A ladder of bounds on the lowest ¹Σ⁺, ³Σ⁺ and ³Π levels of He₂H₃⁵⁺ (line, R = 1.5 bohr)

Two electrons move in the continuum around fixed nuclei: He(1), H(1), He(2), H(2) and H(3) lie on a line in that order, with spacing R, where R = 1.5. In atomic units Ĥ = h₁ + h₂ + 1/r₁₂, with h = −∇²/2 − 2/r_He(1) − 1/r_H(1) − 2/r_He(2) − 1/r_H(2) − 1/r_H(3). Energies omit the nuclear repulsion, 1/1.5 + 3·2/1.5 + 1/3 + 2/3 + 4/3 + 1/4.5 + 2/4.5 + 2/6 = 8. The point group is C∞v, of whose rotations about the z axis only multiples of 45° are used to sort the states. In each of the sectors ¹Σ⁺ (totally symmetric), ³Σ⁺ and ³Π (transforming like x), the levels are E₀ ≤ E₁ ≤ …, with each multiplet counted once. Enclose E₀.

Bounds are rounded outwards (lower ones and ρ down, upper ones up). Percentage gaps come from the printed numbers.

The simplest bound unites the centres. With the hydrogen-like g_A = −∇²/2 − 7/r_A, h = (2/7)g_He(1) + (1/7)g_H(1) + (2/7)g_He(2) + (1/7)g_H(2) + (1/7)g_H(3), so dropping the repulsion and filling each g's shells gives at least −49 for singlets (1s²) and −30.625 for triplets (1s 2s). The states of h below −1.23 are counted by the eigenvalues above 1 of its Birman–Schwinger kernel. Expanding that in 1925 Sturmians, with a bound on the rest, shows that eigenvalue number 24 is at most 0.985, so there are only 23: 9×σ + 5×π + 2×δ. Gaussian orbitals |i⟩ approximate those, and 4×σ + 3×π more allow for correlation. Bounds on their residuals prove h ≥ Σ eᵢ|i⟩⟨i| − 1.23(1 − P), where P projects on all 33. These are the main ones used below, with their radius about the centre of charge, their mean inverse distance from each kind of centre (which shows where they sit) and their e:

orbital | √⟨r²⟩ | ⟨1/r_He(1)⟩ | ⟨1/r_H(1)⟩ | ⟨1/r_He(2)⟩ | ⟨1/r_H(2)⟩ | ⟨1/r_H(3)⟩ | e
1σ | 0.990 | 0.37 | 0.74 | 1.93 | 0.66 | 0.33 | −4.366
2σ | 2.41 | 1.77 | 0.83 | 0.46 | 0.27 | 0.19 | −3.824
3σ | 2.02 | 0.60 | 0.80 | 0.66 | 0.87 | 0.45 | −3.029
4σ | 2.33 | 0.55 | 0.75 | 0.76 | 0.76 | 0.57 | −2.665
1π | 1.9 | 0.38 | 0.59 | 0.67 | 0.45 | 0.28 | −2.391
2π | 2.6 | 0.50 | 0.51 | 0.46 | 0.41 | 0.28 | −1.984
3π | 3.1 | 0.36 | 0.38 | 0.42 | 0.43 | 0.38 | −1.607

¹Σ⁺ has 13·14/2 (σ⊗σ) + 8·9/2 (π⊗π) + 2·3/2 (δ⊗δ) = 130 configurations. ³Σ⁺ has 13·12/2 (σ⊗σ) + 8·7/2 (π⊗π) + 2·1/2 (δ⊗δ) = 107 configurations. ³Π has 13·8 (σ⊗π) + 8·2 (π⊗δ) = 120 configurations. Without repulsion a configuration has its bare energy, the sum of its e. A state with an electron outside P is only known to lie above −4.366 − 1.23 = −5.596, a ceiling on every bound from these orbitals. Bazley's projection restores part of the repulsion: by Cauchy–Schwarz, 1/r₁₂ is at least the operator that is (Q r₁₂ Q)⁻¹ on a set Q of configurations and 0 elsewhere, so that replacement lowers every level.

Alone in Q, a configuration is lifted by 1/⟨r₁₂⟩, which is less than its true ⟨1/r₁₂⟩, while the others stay at their bare energies. The lowest few are:

sector | configuration | bare | ⟨r₁₂⟩ | bare + 1/⟨r₁₂⟩ | ⟨1/r₁₂⟩
¹Σ⁺ | (1σ)² | −4.366 − 4.366 = −8.732 | 1.171 | −7.88 | 1.19
¹Σ⁺ | 1σ 2σ | −4.366 − 3.824 = −8.190 | 2.607 | −7.81 | 0.501
¹Σ⁺ | (2σ)² | −3.824 − 3.824 = −7.648 | 1.360 | −6.91 | 1.09
¹Σ⁺ | 1σ 3σ | −4.366 − 3.029 = −7.395 | 1.879 | −6.86 | 0.728
³Σ⁺ | 1σ 2σ | −4.366 − 3.824 = −8.190 | 2.826 | −7.84 | 0.390
³Σ⁺ | 1σ 3σ | −4.366 − 3.029 = −7.395 | 2.137 | −6.93 | 0.554
³Σ⁺ | 1σ 4σ | −4.366 − 2.665 = −7.031 | 2.286 | −6.59 | 0.516
³Σ⁺ | 2σ 3σ | −3.824 − 3.029 = −6.853 | 3.191 | −6.54 | 0.410
³Π | 1σ 1π | −4.366 − 2.391 = −6.757 | 2.073 | −6.27 | 0.570
³Π | 1σ 2π | −4.366 − 1.984 = −6.350 | 2.671 | −5.98 | 0.438
³Π | 2σ 1π | −3.824 − 2.391 = −6.215 | 2.848 | −5.86 | 0.408
³Π | 1σ 3π | −4.366 − 1.607 = −5.973 | 3.035 | −5.64 | 0.398

With Q made of all configurations of the lowest orbitals (32 s in all), each sector's first two levels are bounded as follows:

orbitals | size of Q in ¹Σ⁺ | E₀ ≥ | E₁ ≥ | size of Q in ³Σ⁺ | E₀ ≥ | E₁ ≥ | size of Q in ³Π | E₀ ≥ | E₁ ≥
1 | 1 | −8.190 | −7.878 | 0 | −8.190 | −7.395 | 0 | −6.757 | −6.350
2 | 3 | −7.932 | −7.703 | 1 | −7.837 | −7.395 | 0 | −6.757 | −6.350
3 | 6 | −7.922 | −7.696 | 3 | −7.825 | −7.031 | 0 | −6.757 | −6.350
4 | 10 | −7.917 | −7.665 | 6 | −7.821 | −6.906 | 0 | −6.757 | −6.350
7 | 16 | −7.908 | −7.655 | 10 | −7.820 | −6.901 | 5 | −6.350 | −6.269
11 | 31 | −7.907 | −7.650 | 22 | −7.818 | −6.894 | 14 | −6.266 | −5.973
23 | 63 | −7.903 | −7.644 | 47 | −7.817 | −6.888 | 55 | −6.252 | −5.951
27 | 90 | −7.898 | −7.634 | 71 | −7.816 | −6.883 | 78 | −6.249 | −5.948
33 | 130 | −7.890 | −7.612 | 107 | −7.815 | −6.879 | 120 | −6.241 | −5.943

For a normalized ψ of K symmetrized correlated Gaussians, λ = ⟨Ĥ⟩ is an upper bound and r = (Ĥ − λ)ψ is the residual. If λ < ρ ≤ E₁, then (Ĥ − E₀)(Ĥ − ρ) ≥ 0, which gives Temple's E₀ ≥ λ − ‖r‖²/(ρ − λ). Even with half its kinetic energy, h is certified to stay above −7.7. So with T the electrons' kinetic energy and any s > 0, Ĥ + c ≥ (T + s)/2 for c = 15.4 + s/2. Dividing the product by Ĥ + c discounts the residual's short wavelengths, and gives the weighted bound E₀ ≥ λ − μ(ρ + c)/(ρ − λ) for a certified μ ≥ 2⟨r|(T + s)⁻¹|r⟩. Both norms are rounded up far enough to cover the rounding of λ.

¹Σ⁺ has ρ = −7.612, s = 2 and c = 16.4:

K | λ | ‖r‖² | μ | Temple's bound | weighted bound | seconds
4 | −7.689 | 8.47 | 0.288 | −117.7 | −40.559 | 0.1
8 | −7.788 | 6.35 | 0.132 | −43.9 | −14.379 | 0.3
16 | −7.844 | 4.07 | 0.0460 | −25.4 | −9.587 | 0.5
32 | −7.861 | 2.51 | 0.0134 | −18.0 | −8.334 | 1.2
64 | −7.8665 | 1.22 | 0.00231 | −12.67 | −7.9463 | 2.9
128 | −7.8673 | 0.447 | 0.000312 | −9.62 | −7.8781 | 9.7
256 | −7.86749 | 0.224 | 3.24×10⁻⁵ | −8.745 | −7.86861 | 37

In the last row ρ − λ = 0.25549, so the weighted bound subtracts 3.24×10⁻⁵·8.788/0.25549 ≤ 0.00112.

³Σ⁺ has ρ = −6.879, s = 5 and c = 17.9:

K | λ | ‖r‖² | μ | Temple's bound | weighted bound | seconds
4 | −7.675 | 7.90 | 0.174 | −17.60 | −10.085 | 0.09
8 | −7.760 | 6.18 | 0.0695 | −14.78 | −8.630 | 0.2
16 | −7.793 | 3.12 | 0.0199 | −11.21 | −8.033 | 0.4
32 | −7.8023 | 1.88 | 0.00471 | −9.84 | −7.8586 | 1
64 | −7.80446 | 0.837 | 0.000789 | −8.709 | −7.81386 | 2.7
128 | −7.80478 | 0.382 | 9.87×10⁻⁵ | −8.218 | −7.80596 | 8.3
256 | −7.804820 | 0.139 | 1.03×10⁻⁵ | −7.955 | −7.804943 | 39

In the last row ρ − λ = 0.925820, so the weighted bound subtracts 1.03×10⁻⁵·11.021/0.925820 ≤ 0.000123.

³Π has ρ = −5.943, s = 5 and c = 17.9 (its Gaussians also reach ³Φ, which Bazley's bound puts above −5.596):

K | λ | ‖r‖² | μ | Temple's bound | weighted bound | seconds
4 | −6.127 | 4.15 | 0.120 | −28.7 | −13.926 | 0.09
8 | −6.190 | 2.98 | 0.0508 | −18.3 | −8.650 | 0.3
16 | −6.217 | 1.94 | 0.0191 | −13.30 | −7.051 | 0.6
32 | −6.227 | 1.07 | 0.00527 | −10.00 | −6.449 | 1.5
64 | −6.2299 | 0.552 | 0.00132 | −8.16 | −6.2850 | 4.4
128 | −6.2305 | 0.362 | 0.000268 | −7.49 | −6.2417 | 17
256 | −6.23062 | 0.139 | 5.35×10⁻⁵ | −6.714 | −6.23285 | 74

In the last row ρ − λ = 0.28762, so the weighted bound subtracts 5.35×10⁻⁵·11.957/0.28762 ≤ 0.00223.

Here are the lower bounds together. In brackets is each one's gap to the best upper bound, relative to the ionization energy (the ion's ground energy, from a separate trial function, less this level's upper bound: −4.364 + 7.867 = 3.503 for ¹Σ⁺, −4.364 + 7.804 = 3.440 for ³Σ⁺, −4.364 + 6.230 = 1.866 for ³Π).

method | ¹Σ⁺ | ³Σ⁺ | ³Π
united centres | −49 (1174%) | −30.625 (663%) | −30.625 (1307%)
bare | −8.732 (25%) | −8.190 (11%) | −6.757 (28%)
Bazley, one configuration | −8.190 (9.2%) | −7.837 (0.94%) | −6.350 (6.4%)
Bazley, 33 orbitals | −7.890 (0.64%) | −7.815 (0.30%) | −6.241 (0.56%)
Temple | −8.745 (25%) | −7.955 (4.4%) | −6.714 (26%)
weighted | −7.86861 (0.032%) | −7.804943 (0.0036%) | −6.23285 (0.12%)
E₀ ∈ | [−7.86861, −7.86749] | [−7.804943, −7.804820] | [−6.23285, −6.23062]

³Σ⁺ − ¹Σ⁺ is in [0.062547, 0.063790], and the first row whose bound on ³Σ⁺ proves that order is "Bazley, one configuration". ³Π − ¹Σ⁺ is in [1.63464, 1.63799], and the first row whose bound on ³Π proves that order is "bare". Adding 8 for the centres puts ¹Σ⁺ above 0.131, at least 4.131 above separated ground-state He⁺ + He⁺ + H⁺ + H⁺ + H⁺ (−2 − 2 = −4). Adding 8 for the centres puts ³Σ⁺ above 0.195, at least 4.195 above separated ground-state He⁺ + He⁺ + H⁺ + H⁺ + H⁺. The lowest triplet is ³Σ⁺, as the same methods give ³Π ≥ −6.23285 and at least −5.596 in every other sector. The last trial functions have these means, which are not bounds (Σ runs over the electrons, and equivalent centres are averaged):

state | kinetic energy | r₁₂ | 1/r₁₂ | Σ1/r_He(1) | Σ1/r_H(1) | Σ1/r_He(2) | Σ1/r_H(2) | Σ1/r_H(3)
¹Σ⁺ | 3.508 | 2.58 | 0.490 | 1.859 | 1.586 | 2.513 | 0.996 | 0.540
³Σ⁺ | 3.916 | 2.96 | 0.366 | 2.213 | 1.485 | 2.359 | 0.942 | 0.517
³Π | 2.679 | 2.44 | 0.479 | 0.821 | 1.311 | 2.404 | 1.044 | 0.584